Delsarte–Yudin and Cohn–Woo three-point bounds for 34 axes on ℝP⁴ with the Yukawa repulsion exp(−5r)/r

N = 34 undirected axes in ℝ⁵ act as classical particles. Two at an angle θ have the distance r = sin θ. The energy E sums exp(−5r)/r over all 561 pairs, and E₀ is its minimum.

Bounds are rounded outwards (lower ones down, upper ones up). The percentages that pairs and triples leave or close come from the printed bounds, and shares of the slack are rounded so that they add up.

Write exp(−5r)/r as f(t), with t = cos²θ. The zonal polynomials of ℝP⁴ are P₁ = (5t − 1)/4, P₂ = (21t² − 14t + 1)/8, P₃ = (429t³ − 495t² + 135t − 5)/64, P₄ = (2431t⁴ − 4004t³ + 2002t² − 308t + 7)/128, … By the addition theorem, each structure factor S_k = 1 + (1/17) Σ_pairs P_k(t) is a sum of squares. For h = Σ c_k P_k,
E = 578 c₀ − 17 h(1) + Σ_pairs (f − h) + 17 Σ_(k≥1) c_k S_k,
so E₀ ≥ 578 c₀ − 17 h(1) if h ≤ f and c₁, c₂, … ≥ 0.

Where should h touch f? The uniform moments are ⟨t^j⟩ = 1/5, 3/35, 1/21, … If S₁ to S_m vanished, a particle's 33 partners would have Σ t^j = 34⟨t^j⟩ − 1 = 29/5, 67/35, 13/21, … up to j = m. Rule m, the Gauss or Radau quadrature for these sums, puts w partners at each root t of a polynomial. As f's derivatives are nonnegative, its Hermite interpolant there is an h ≤ f. Each has c_k ≥ 0, and proves E₀ ≥ 17 Σ w f. The last column is the rule's own 1 + Σ w P_(m+1)(t), which no real configuration can make negative. All entries are calculated from the unrounded t and w.
m | polynomial | t (w) | f(t) | lower bound | S_(m+1)
1 | 165t − 29 | 0.176 (33) | 0.01176 | 6.59 | −2.3
2 | t(203t − 67) | 0 (15.43), 0.330 (17.57) | 0.006738, 0.02040 | 7.861 | 0.086
At m = 3, 399t² − 126t − 1 has a root outside (0, 1). Rule 2 has S₄ = 3.0, S₅ = −0.36, S₆ = 1.2, S₇ = 1.2, S₈ = 1.2. Imposing S_k ≥ 0 up to k = 14 gives 7.892.

For an explicit h of degree 2, round the nodes to 0, 0.3, 0.3 (doubled where h is tangent). Calculated unrounded and shown to 6 decimals, f's divided differences are
order 0: 0.006738, 0.018225, 0.018225
order 1: 0.03829, 0.067475
order 2: 0.097284
h = 0.006738 + 0.03829t + 0.097284t(t − 0.3)
= 0.006738 + 0.009105t + 0.097284t²
= 0.016898 + 0.059169 P₁ + 0.037061 P₂.
Here f − h = t(t − 0.3)² f⁽³⁾(ξ)/6 ≥ 0, h(1) = 0.11313 and E₀ ≥ 7.84.

Could real particles follow rule 2? Call its shells A, B. The polynomials ℓ_a = Σ ℓ_ak P_k that are 1 on shell a and 0 on the others are 0.394 − 2.4239 P₁, 0.606 + 2.4239 P₁. Sums of their products would be uniform averages, so a pair in shell c, at t, would carry 34 Σ ℓ_ak ℓ_bk P_k(t)/n_k − ℓ_a(1)δ_bc − ℓ_b(1)δ_ac triangles with the other sides a and b, where n_k = 1, 14 counts harmonics. The table uses the unrounded t and ℓ.
ab on c | Gram determinant (best signs) | count
AA on A | 1 | 5.771
AB on A | 0.67 | 8.655
BB on A | 0.34 | 8.918
AA on B | 0.67 | 7.598
AB on B | 0.34 | 7.829
BB on B | 0.389 | 8.745
The counts aren't all integers.

For three distinct particles x, y, z let u = x·y, v = x·z, p = y·z − uv and q = (1 − u²)(1 − v²). The zonal polynomials of the azimuths about x become Q₀ = 1, Q₁ = p, Q₂ = (4p² − q)/3, Q₃ = 2p³ − pq, Q₄ = (16p⁴ − 12p²q + q²)/5, Q₅ = (16p⁵ − 16p³q + 3pq²)/3, … Averaged over triples, for i, j of the parity of k, M_k[i, j] = 32⟨u^i v^j Q_k⟩ + ⟨u^(i+j) (1 − u²)^k⟩ is positive semidefinite, by the same addition theorem, and the Gram determinant requires q ≥ p². A semidefinite program adds this up to total degree D, and interval arithmetic verifies its bound.
D | moments | nearest shells t (w) with w > 0.06, uncertified | lower bound | seconds
8 | 14 | 0.01 (16.2), 0.34 (16.8) | no gain | 0.2
12 | 33 | 0.01 (16.2), 0.34 (16.8) | no gain | 0.4
16 | 63 | 0 (9.9), 0.03 (6.2), 0.15 (1), 0.35 (15.8) | 7.9213 | 1.3
20 | 107 | 9×10⁻⁵ (9.6), 0.02 (5.1), 0.08 (2.5), 0.34 (11.4), 0.36 (4.4) | 7.9288 | 2.8
24 | 168 | 0.0004 (10), 0.01 (3.8), 0.09 (3.6), 0.35 (15.6) | 7.9298 | 28

The best of 1000 numerical descents has, numerically, 13 kinds of site, with t from 0 to 0.433. Its verified energy gives 7.9298 ≤ E₀ ≤ 8.0057. Pairs alone leave 1.4% of the upper bound. Triples close 0% of that at D = 8, 0% at D = 12, 25.8% at D = 16, 32.4% at D = 20 and 33.2% at D = 24, leaving 0.95%.

At D = 16 the gain over pairs (uncertified) falls to 55% without q ≥ p², 43% without M₁, 70% without M₂, 62% without M₃ and 22% without M₄. It stays above 95% without any one of M₀ and M₅. These tests don't cover the other constraints. At D = 24, S₁ to S₆ are 0, 0, 0.26, 2.5, 0.20, 0.82 in the relaxed optimum (where 0 means under 10⁻⁴) and 0.0035, 0.0072, 0.38, 2.3, 0.44, 0.77 in the trial. On the trial, the certificate's slack comes from penalized triangles (39%), M₄ (22%), M₅ (9%), M₆ (9%), M₂ (8%) and smaller terms (13%). No pair's slack can exceed the gap, so interval bounds on it show that a ground state has every r ≥ 0.24.